Delsarte–Yudin bounds for 85 pure states on ℂP⁴ with the Coulomb repulsion 1/r

N = 85 pure states of a system with 5 levels act as classical particles. Unit vectors x and y have the distance r = √(1 − |⟨x,y⟩|²). The energy E sums 1/r over all 3570 pairs, and E₀ is its minimum.

Bounds are rounded outwards (lower ones down, upper ones up). Gaps come from the printed bounds.

With t = |⟨x,y⟩|², a pair has f(t) = 1/(1 − t)^(1/2). The zonal polynomials of ℂP⁴ are P₁ = (5t − 1)/4, P₂ = (21t² − 12t + 1)/10, P₃ = (84t³ − 84t² + 21t − 1)/20, P₄ = (330t⁴ − 480t³ + 216t² − 32t + 1)/35, … By the addition theorem, each structure factor S_k = 1 + (2/85) Σ_pairs P_k(t) is a sum of squares. For h = Σ c_k P_k,
E = 3612.5 c₀ − 42.5 h(1) + Σ_pairs (f − h) + 42.5 Σ_(k≥1) c_k S_k,
so E₀ ≥ 3612.5 c₀ − 42.5 h(1) if h ≤ f and c₁, c₂, … ≥ 0.

Where should h touch f? The uniform moments are ⟨t^j⟩ = 1/5, 1/15, 1/35, 1/70, … If S₁ to S_m vanished, a particle's 84 partners would have Σ t^j = 85⟨t^j⟩ − 1 = 16, 14/3, 10/7, 3/14, … up to j = m. Rule m, the Gauss or Radau quadrature for these sums, puts w partners at each root t of a polynomial. As f's derivatives are nonnegative, its Hermite interpolant there is an h ≤ f. Each has c_k ≥ 0, and proves E₀ ≥ 42.5 Σ w f. The last column is the rule's own 1 + Σ w P_(m+1)(t), which no real configuration can make negative. All entries are calculated from the unrounded t and w.
m | polynomial | t (w) | f(t) | lower bound | S_(m+1)
1 | 21t − 4 | 4/21 (84) | 1.111 | 3967.8 | −3.4
2 | t(24t − 7) | 0 (29.14), 7/24 (54.86) | 1.000, 1.188 | 4008.72 | −0.28
3 | 126t² − 42t + 1 | 0.026 (34.9), 0.308 (49.1) | 1.013, 1.202 | 4010.422 | 2.1
At m = 4, the rule has a root outside (0, 1). Rule 3 has S₅ = 0.64, S₆ = 0.81, S₇ = 1.3, S₈ = 0.90, S₉ = 0.98, and nothing negative up to k = 16, so by duality those degrees add nothing.

For an explicit h of degree 3, round the nodes to 0.05, 0.05, 0.3, 0.3 (doubled where h is tangent). Calculated unrounded and shown to 6 decimals, f's divided differences are
order 0: 1.025978, 1.025978, 1.195229, 1.195229
order 1: 0.539989, 0.677001, 0.853735
order 2: 0.54805, 0.706935
order 3: 0.63554
h = 1.025978 + 0.539989(t − 0.05) + 0.54805(t − 0.05)² + 0.63554(t − 0.05)²(t − 0.3)
= 0.999872 + 0.505839t + 0.293834t² + 0.63554t³
= 1.138787 + 0.70242 P₁ + 0.442559 P₂ + 0.151319 P₃.
Here f − h = (t − 0.05)²(t − 0.3)² f⁽⁴⁾(ξ)/24 ≥ 0, h(1) = 2.435085 and E₀ ≥ 4010.37.

The best of 1000 numerical descents has, numerically, 2 kinds of site (45 + 40). Its pairs lie at t = 0 (×990), 1/9 (×540), 1/4 (×720), 1/3 (×1320), where f = 1.000, 1.061, 1.155, 1.225. Its verified energy gives 4010.422 ≤ E₀ ≤ 4010.805. Random positions average 4080.00, so the correlation energy (the amount that the upper bound saves) is 69.20. Relative to the correlation energy, the gap is 62% at degree 1, 3.0% at 2 and 0.55% at 3.

Of the remaining gap of 0.383, Σ (f − h) supplies 73.2% (all shares are uncertified, and from unrounded values). Here the trial's pairs are assigned to the relaxed optimum's nearest shell in t:
r | partners, relaxed | partners, trial | share of gap
0.832 | 49.1 | 48 | 39.8%
0.987 | 34.9 | 36 | 33.4%
The S_k supply 26.8%. Forbidding P_k at degree 3 adds the last column to the relative gap. A 0 means zero within the solvers' tolerance.
k | c_k | relaxed S_k | trial S_k | share of gap | loss
1 | 0.702 | 0 | 0 | 0% | 520%
2 | 0.441 | 0 | 0 | 0% | 62%
3 | 0.147 | 0 | 0.016 | 26.8% | 2.5%

No slack term can exceed the gap, so a ground state has every r ≥ 0.42 (by interval bounds on the last f − h; the trial's least is 0.816) and S₁ ≤ 0.383/(42.5c₁) ≤ 0.013.